Ground-state bootstrap of two coupled Kerr oscillators with one-photon driving

Bosonic modes a and b have, with no cut-off on the number of quanta,
  H = a†²a² − 4a†a + b†²b² − 4b†b − (b† + b) − 0.25(a†b† + ab).
Bound its lowest eigenvalue E₀ on both sides.

Bounds, including derived ones, are rounded outwards (lower ones down, upper ones up). Widths and growth factors come from the printed numbers.

Means are taken in a ground state, averaged over complex conjugation, so they are real. The equations of motion are
  [a, H] = 2a†a² − 4a − 0.25b†
  [b, H] = 2b†b² − 0.25a† − 4b − 1
Stationarity, ⟨[O, H]⟩ = 0, gives
  O = a: 2⟨a†a²⟩ − 4⟨a⟩ − 0.25⟨b⟩ = 0
  O = b: 2⟨b†b²⟩ − 0.25⟨a⟩ − 4⟨b⟩ − 1 = 0
  O = a²: 4⟨a†a³⟩ − 6⟨a²⟩ − 0.5⟨b†a⟩ = 0
  O = a†b: −2⟨a†b†a²⟩ + 2⟨b†²ab⟩ − 0.25⟨a²⟩ + 0.25⟨b²⟩ − ⟨a⟩ = 0
  O = ab: 2⟨a†a²b⟩ + 2⟨b†ab²⟩ − 0.25⟨a†a⟩ − 8⟨ab⟩ − 0.25⟨b†b⟩ − ⟨a⟩ − 0.25 = 0
No operator lowers the ground energy, so ⟨O†[H, O]⟩ ≥ 0:
  O = a: −2⟨a†²a²⟩ + 4⟨a†a⟩ + 0.25⟨ab⟩ ≥ 0
  O = a†: 2⟨a†²a²⟩ − 0.25⟨ab⟩ − 4 ≥ 0
  O = b: −2⟨b†²b²⟩ + 0.25⟨ab⟩ + 4⟨b†b⟩ + ⟨b⟩ ≥ 0
  O = b†: 2⟨b†²b²⟩ − 0.25⟨ab⟩ − ⟨b⟩ − 4 ≥ 0
  O = a†a: 0.25⟨ab⟩ ≥ 0
  O = a†b: 2⟨a†²b†a²b⟩ − 2⟨a†b†²ab²⟩ + 0.25⟨a†a²b⟩ + 4⟨a†b†ab⟩ − 0.25⟨b†ab²⟩ − 2⟨b†²b²⟩ + ⟨a†ab⟩ + 0.5⟨ab⟩ + ⟨b⟩ ≥ 0

For a short certificate, H equals −15.7 + v†Gv, where the positive pivots of G's Gaussian elimination show that it is a sum of squares:
  v = (b†b, a†a, b, a, b†, a†, 1), G = [1, 0, 0.371, 0.123, −0.371, −0.123, −2.81; 0, 1, 0.09, 0.168, −0.09, −0.168, −2.59; 0.371, 0.09, 0.379, −0.009, 0, −0.141, −1.66; 0.123, 0.168, −0.009, 0.093, −0.109, 0, −0.712; −0.371, −0.09, 0, −0.109, 0.241, 0.009, 1.031; −0.123, −0.168, −0.141, 0, 0.009, 0.087, 0.88; −2.81, −2.59, −1.66, −0.712, 1.031, 0.88, 15.372], pivots ≈ 1.0, 1.0, 0.23, 0.029, 0.0034, 0.0024, 0.014
So E₀ ≥ −15.7.

By themselves, squares O†O with O above degree 2 add nothing, since their leading terms can't cancel. They count in the rows that impose both ⟨O†O⟩ ≥ 0 and ⟨O†[H, O]⟩ ≥ 0. The table has the least and greatest ⟨H⟩ that the constraints allow, for all O up to a degree, from exactly checked semidefinite duals. The width between them is relative to 3.31, the best upper bound's gain over the best coherent state, whose energy is about −12.053.

constraints | free moments | lower | upper | width | seconds
squares only | 37 | −15.422 | none | — | 0.05
both, degree 2 | 51 | −15.414 | −8.69 | 2.0 | 0.1
both, degree 3 | 120 | −15.382 | −15.22 | 0.049 | 2
both, degree 4 | 228 | −15.359796 | −15.3584 | 4.2×10⁻⁴ | 25

A trial state with 30 oscillator states a mode gives E₀ ≤ −15.359770. With constraints left out at degree 3, each bound's distance from the opposite end of the best interval, [−15.359796, −15.359770], grows by the factor in brackets:

restriction | lower | upper
O above degree 2 only annihilates | −15.397 (×1.7) | −8.87 (×46)
O above degree 2 has at most one creation operator | −15.392 (×1.4) | −10.20 (×37)
no O above degree 2 mixes modes | −15.387 (×1.2) | −14.96 (×2.9)
⟨O†[H, O]⟩ ≥ 0 only to degree 2, stationarity kept | −15.387 (×1.2) | −10.35 (×36)
⟨O†O⟩ only to degree 2 | −15.394 (×1.5) | −15.15 (×1.5)

With ⟨H⟩ at most the trial state's energy, the constraints bound other means, beside uncertified values.

mean of | certified at degree 3 | an optimum with squares only
a†a | [2.533, 2.629] | 2.58
b†b | [2.798, 2.812] | 2.81
a†²a² | [4.19, 4.60] | 4.35
a† + a | [2.13, 2.39] | 2.21
a†² + a² | [1.17, 1.33] | 0.92
a†b + b†a | [2.73, 3.09] | 2.74
a†b† + ab | [3.77, 4.13] | 3.98
a†b†ab | [7.22, 7.50] | 7.37

The best coherent state, rounded to a = 1.5 and b = 1.6, gives E₀ ≤ −12.023. On the Fock states |2, 2⟩, |2, 3⟩, |3, 2⟩, |3, 3⟩, |3, 4⟩,
  H = [−12, −√3, 0, −0.75, 0; −√3, −12, 0, 0, −0.5√3; 0, 0, −12, −√3, 0; −0.75, 0, −√3, −12, −2; 0, −0.5√3, 0, −2, −10],
and the vector (0.67, 0.6, 0.64, 1, 0.54) gives E₀ ≤ −14.69. The ratio ⟨a†²a²⟩/⟨a†a⟩² is in [0.60, 0.72], so the number distribution is narrower than Poisson's.